Bounding H² instead of H: an Ising model with transverse fields on some sites on a graph of five sites and five bonds

Each site has a spin ½ with Pauli matrices X, Y, Z, and a string is a product of these. Enclose the lowest eigenvalue E₀ of
  (a) H = −2Z₁Z₂ − 2Z₁Z₃ − Z₂Z₄ − Z₃Z₄ − 2Z₄Z₅ − 2X₄
  (b) H = 2Z₁Z₂ + 2Z₁Z₃ + 2Z₂Z₄ + 2Z₃Z₄ + 2Z₄Z₅ − X₄

Bounds are rounded outwards (lower ones down, upper ones up). Percentages come from the rounded numbers as printed.

(a) A sum Σ aP of mutually anticommuting strings squares to Σ a², so it is at least −√(Σ a²). Splitting the terms into such groups,
  −2X₄ − 2Z₄Z₅ ≥ −√(4 + 4) = −2√2
  −2Z₁Z₂ − 2Z₁Z₃ − Z₂Z₄ − Z₃Z₄ ≥ −6 (term by term)
and E₀ ≥ −6 − 2√2 ≥ −8.8285.

In H², only commuting pairs leave cross terms:
  2(−2Z₁Z₂)(−2Z₁Z₃) = 8Z₂Z₃
  2(−2Z₁Z₂)(−Z₂Z₄) = 4Z₁Z₄
  2(−2Z₁Z₂)(−Z₃Z₄) = 4Z₁Z₂Z₃Z₄
  2(−2Z₁Z₂)(−2Z₄Z₅) = 8Z₁Z₂Z₄Z₅
  2(−2Z₁Z₂)(−2X₄) = 8Z₁Z₂X₄
  2(−2Z₁Z₃)(−Z₂Z₄) = 4Z₁Z₂Z₃Z₄
  2(−2Z₁Z₃)(−Z₃Z₄) = 4Z₁Z₄
  2(−2Z₁Z₃)(−2Z₄Z₅) = 8Z₁Z₃Z₄Z₅
  2(−2Z₁Z₃)(−2X₄) = 8Z₁Z₃X₄
  2(−Z₂Z₄)(−Z₃Z₄) = 2Z₂Z₃
  2(−Z₂Z₄)(−2Z₄Z₅) = 4Z₂Z₅
  2(−Z₃Z₄)(−2Z₄Z₅) = 4Z₃Z₅
So H² = 18 + 10Z₂Z₃ + 8Z₁Z₄ + 8Z₁Z₂Z₃Z₄ + 8Z₁Z₂Z₄Z₅ + 8Z₁Z₂X₄ + 8Z₁Z₃Z₄Z₅ + 8Z₁Z₃X₄ + 4Z₂Z₅ + 4Z₃Z₅.

Grouping again,
  8Z₁Z₂X₄ + 8Z₁Z₄ ≤ √(64 + 64) = 8√2
  8Z₁Z₃X₄ + 8Z₁Z₂Z₃Z₄ ≤ √(64 + 64) = 8√2
  10Z₂Z₃ + 4Z₂Z₅ + 4Z₃Z₅ + 8Z₁Z₂Z₄Z₅ + 8Z₁Z₃Z₄Z₅ ≤ 34 (term by term)
Thus H² ≤ 52 + 16√2 and E₀ ≥ −8.6388.

For an upper bound, take these blocks side by side (unnormalized, with Z = 1 on ↑):
  |↑↑↑⟩ on sites 1, 2 and 3, with ⟨Z₂⟩ = ⟨Z₃⟩ = ⟨Z₁Z₂⟩ = ⟨Z₁Z₃⟩ = 1
  4|↑↑⟩ + |↓↑⟩ on sites 4 and 5, with ⟨X₄⟩ = 8/17, ⟨Z₄⟩ = ⟨Z₄Z₅⟩ = 15/17
A term's mean is the product of its parts' means in the blocks. This gives ⟨H⟩ = −2 − 2 − 15/17 − 15/17 − 2·(15/17) − 2·(8/17) = −144/17 ≤ −8.4705.

Hence −8.6388 ≤ E₀ ≤ −8.4705, a gap of 2.0% of the trial energy's depth below the spectrum's mean (at 0). Numerically (uncertified) E₀ ≈ −8.4721, so the lower bound has over 99% of the slack.

(b) Grouping the terms,
  −X₄ + 2Z₂Z₄ ≥ −√(1 + 4) = −√5
  2Z₁Z₂ + 2Z₁Z₃ + 2Z₃Z₄ + 2Z₄Z₅ ≥ −8 (term by term)
and E₀ ≥ −8 − √5 ≥ −10.2361.

The cross terms are
  2(2Z₁Z₂)(2Z₁Z₃) = 8Z₂Z₃
  2(2Z₁Z₂)(2Z₂Z₄) = 8Z₁Z₄
  2(2Z₁Z₂)(2Z₃Z₄) = 8Z₁Z₂Z₃Z₄
  2(2Z₁Z₂)(2Z₄Z₅) = 8Z₁Z₂Z₄Z₅
  2(2Z₁Z₂)(−X₄) = −4Z₁Z₂X₄
  2(2Z₁Z₃)(2Z₂Z₄) = 8Z₁Z₂Z₃Z₄
  2(2Z₁Z₃)(2Z₃Z₄) = 8Z₁Z₄
  2(2Z₁Z₃)(2Z₄Z₅) = 8Z₁Z₃Z₄Z₅
  2(2Z₁Z₃)(−X₄) = −4Z₁Z₃X₄
  2(2Z₂Z₄)(2Z₃Z₄) = 8Z₂Z₃
  2(2Z₂Z₄)(2Z₄Z₅) = 8Z₂Z₅
  2(2Z₃Z₄)(2Z₄Z₅) = 8Z₃Z₅
So H² = 21 + 16Z₂Z₃ + 16Z₁Z₄ + 16Z₁Z₂Z₃Z₄ + 8Z₁Z₂Z₄Z₅ − 4Z₁Z₂X₄ + 8Z₁Z₃Z₄Z₅ − 4Z₁Z₃X₄ + 8Z₂Z₅ + 8Z₃Z₅.

Grouping again,
  −4Z₁Z₂X₄ + 16Z₁Z₄ ≤ √(16 + 256) = 4√17
  −4Z₁Z₃X₄ + 16Z₁Z₂Z₃Z₄ ≤ √(16 + 256) = 4√17
  16Z₂Z₃ + 8Z₂Z₅ + 8Z₃Z₅ + 8Z₁Z₂Z₄Z₅ + 8Z₁Z₃Z₄Z₅ ≤ 48 (term by term)
Thus H² ≤ 69 + 8√17 and E₀ ≥ −10.0988.

For an upper bound, start from the uniform mixture with Z₁Z₂ = Z₁Z₃ = Z₃Z₄ = Z₄Z₅ = −1. With c = cos θ and s = sin θ, U = exp(iθG/2) has U†PU = cP + i·sPG if P anticommutes with G. Apply U for
  G = Y₄Z₅, c₁ = 40/41, s₁ = 9/41
Only products of the fixed strings have nonzero means in the starting state, so ⟨Z₁Z₂⟩ = ⟨Z₁Z₃⟩ = −1, ⟨Z₂Z₄⟩ = ⟨Z₃Z₄⟩ = ⟨Z₄Z₅⟩ = −c₁ = −40/41, ⟨X₄⟩ = s₁ = 9/41. This gives ⟨H⟩ = 2·(−1) + 2·(−1) + 2·(−40/41) + 2·(−40/41) + 2·(−40/41) − 9/41 = −413/41 ≤ −10.0731.

Hence −10.0988 ≤ E₀ ≤ −10.0731, a gap of 0.26% of the trial energy's depth below the spectrum's mean (at 0). Numerically E₀ ≈ −10.0828, so the lower bound has 62% of the slack.